100 bosons in a double well with attraction: bounds from sums of squares

100 bosons share two modes, with hopping 40 and on-site interaction U = −1. S_z is half the population difference, and a constant is dropped. On the 101 states of S = 50, with [S_x, S_y] = iS_z,
H = −S_z² − 80 S_x.
Bound the lowest eigenvalue E.

Bounds are rounded outwards (lower ones down, upper ones up). Gaps and percentages come from the printed numbers, unless stated otherwise.

A coherent state along the unit vector n has ⟨S_x²⟩ = 2475 n_x² + 25, so ⟨H⟩ = −2475 n_z² − 4000 n_x − 25. At n = (√0.6519, 0, 0.59), E ≤ −4116.16. At the unrounded minimum the curvatures of ⟨H⟩/S are 34.35 and 99.00, so harmonic fluctuations would lower its −4116.162 by (√99.00 − √34.35)²/4, to −4120.342 (uncertified). With m the projection on the unrounded best n, the states m = 49 and 48 lie 66.7 and 133 above m = 50, and |⟨50|H|48⟩| ≈ 23.0. Mixing m ≥ 48 gives E ≤ −4120.026, m ≥ 46 gives E ≤ −4120.484, m ≥ 42 gives E ≤ −4120.603 and m ≥ 34 gives E ≤ −4120.612.

Berezin–Lieb. H is an integral over coherent-state projectors, which resolve the identity, of a function found by S_x → 51 n_x and S_x² → 51·51.5 n_x² − 25.5. So E is at least that function's minimum on the sphere. The function is −2626.5 n_z² − 4080 n_x + 25.5. Adding 2626.5 (n² − 1) and completing squares, E ≥ 25.5 − 2626.5 − 2040²/2626.5 ≥ −4185.47.

Real squares. Adding 1 times the Casimir S_x² + S_y² + S_z² = 2550 gives H + 2550 = S_x² + S_y² − 80 S_x. Completing each square, E ≥ −2550 − 40² ≥ −4150.00. Equality would need the sharp values S_x = 40 and S_y = 0, against ΔS_y ΔS_z ≥ |⟨S_x⟩|/2 = 20.

Complex squares are positive too, and bring in the commutators:
A = 1.0004 S_x − 39.99, A†A = 1.00080016 S_x² − 80.011992 S_x + 1599.2001,
B = 0.0004 S_z − 0.02 iS_y, B†B = 0.0004 S_y² + 0.00000016 S_z² − 0.000008 S_x.
With 1.0004 times the Casimir,
H + 2551.02 = 1.0004 S_x² + 1.0004 S_y² + 0.0004 S_z² − 80 S_x = A†A/1.0004 + B†B/0.0004 + r S_y² − 39.99²/1.0004,
where r = 1.0004 − 0.02²/0.0004 ≈ 0.00040 > 0. So E ≥ −2551.02 − 39.99²/1.0004 ≥ −4149.59.

Diagonalization gives E ≤ −4120.624, which is about 4.46 below the best coherent state's −4116.162. Gaps are shares of that 4.46. The ground state's unrounded moments give ⟨A†A/1.0004⟩ ≈ 15, ⟨B†B/0.0004⟩ ≈ 14 and ⟨r S_y²⟩ ≈ 0.0056. The harmonic estimate is too high by 6.3%. The best sums of squares of polynomials of degree d in the spin give these bounds, beside the (uncertified) moments of their dual solutions. Each row has its own certificate, which isn't printed, so d = 1 can beat the rounded squares above.
d | operators | E ≥ | gap | ⟨S_x²⟩ | ⟨S_y²⟩ | ⟨S_z²⟩ | ⟨S_x⟩ | time
1 | 4 | −4149.580 | 649% | 1597.75 | 0.42 | 951.83 | 39.97 | 30 ms
2 | 9 | −4121.643 | 23% | 1682.72 | 12.24 | 855.04 | 40.83 | 60 ms
3 | 16 | −4120.793 | 3.8% | 1676.38 | 13.67 | 859.95 | 40.76 | 0.2 s
4 | 25 | −4120.665 | 0.92% | 1674.43 | 13.97 | 861.60 | 40.74 | 0.5 s
exact | – | −4120.625 | – | 1673.54 | 14.08 | 862.37 | 40.73 | –

For other spins, with the linear terms multiplied by S/50, the energy, that scale and each method's gap are below. The row S = 50 uses the figures above, and the others unrounded ones.
S | E ≤ | scale | Berezin–Lieb | real squares | d = 1 | d = 2
25/2 | −262.91 | 2.50 | 630% | 233% | 219% | 3.9%
25 | −1036.08 | 2.92 | 1108% | 476% | 463% | 23%
50 | −4120.62 | 4.46 | 1454% | 659% | 649% | 23%
100 | −16440.58 | 8.42 | 1531% | 706% | 701% | 12%